Ground-state positivity for the XY model on a triangle with three tails

Each site has a spin ½ with Pauli matrices X, Y, Z, and a string is a product of these. Without a trial state, bound ⟨O⟩ from below in every ground state, for
  (a) H = −2X₁X₂ − 4X₁X₃ − 4X₁X₄ − 4X₂X₃ − 4X₂X₅ − 2X₃X₆ − 2Y₁Y₂ − Y₁Y₃ − 2Y₁Y₄ − Y₂Y₃ − 2Y₂Y₅ − Y₃Y₆
    O = X₂X₅
  (b) H = −X₁X₂ − X₁X₃ − X₁X₄ − X₂X₃ − X₂X₅ − X₃X₆ + Y₁Y₂ + Y₁Y₃ + Y₁Y₄ + Y₂Y₃ + Y₂Y₅ + Y₃Y₆
    O = −Y₁Y₄

Lower bounds are rounded down. Percentages come from the rounded numbers as printed.

(a) No operator A can lower a ground state's energy E₀, so ⟨A†[H, A]⟩ = ⟨A†(H − E₀)A⟩ ≥ 0. Write Re for the Hermitian part. Squares have nonnegative means in any state. Take
  A₁ = 6Y₅ + 5iX₂Z₅
    [H, A₁] = −48iX₂Z₅ − 40Y₅ − 20Y₁Z₂Z₅ − 10Z₂Y₃Z₅
    Re(A₁†[H, A₁]) = −480 + 488X₂X₅ + 100Y₁Y₂ + 50Y₂Y₃
  A₂ = 5Y₂ + 4iZ₂X₅ − 2Y₁ − Y₃
    A₂†A₂ = 46 − 40X₂X₅ − 20Y₁Y₂ − 10Y₂Y₃ + 4Y₁Y₃
Let W = Re(A₁†[H, A₁]) + 5A₂†A₂, and compare it with O term by term:
operator | coefficient in W | in 288·O
X₂X₅ | 488 + 5·(−40) = 288 | 288
Y₁Y₂ | 100 + 5·(−20) = 0 | 0
Y₂Y₃ | 50 + 5·(−10) = 0 | 0
Y₁Y₃ | 5·4 = 20 | 0
1 | −480 + 5·46 = −250 | 0
So 288·O = W + 250 − 20Y₁Y₃. As ⟨W⟩ ≥ 0 and no string's mean exceeds 1 in size, ⟨O⟩ ≥ (250 − 20)/288 = 115/144 ≥ 0.7986.

Numerically (uncertified) the mean is 0.982, of which the bound proves 81%.

(b) Take
  A₁ = 2X₄ + iY₁Z₄
    [H, A₁] = 2Z₁X₂Z₄ + 2Z₁X₃Z₄ − 4iY₁Z₄ − 2X₄
    Re(A₁†[H, A₁]) = −8 + 2X₁X₂ + 2X₁X₃ − 10Y₁Y₄
  A₂ = 9Z₁ − 4iX₁Y₄ − 4iY₁X₂ − 4iY₁X₃
    A₂†A₂ = 129 + 72Y₁Y₄ − 72X₁X₂ − 72X₁X₃ + 32X₂X₃
Let W = 36Re(A₁†[H, A₁]) + A₂†A₂:
operator | in W | in 288·O
Y₁Y₄ | 36·(−10) + 72 = −288 | −288
X₁X₂ | 36·2 − 72 = 0 | 0
X₁X₃ | 36·2 − 72 = 0 | 0
X₂X₃ | 32 | 0
1 | 36·(−8) + 129 = −159 | 0
So 288·O = W + 159 − 32X₂X₃. Thus ⟨O⟩ ≥ (159 − 32)/288 = 127/288 ≥ 0.4409.

Numerically the mean is 0.701, of which the bound proves 63%.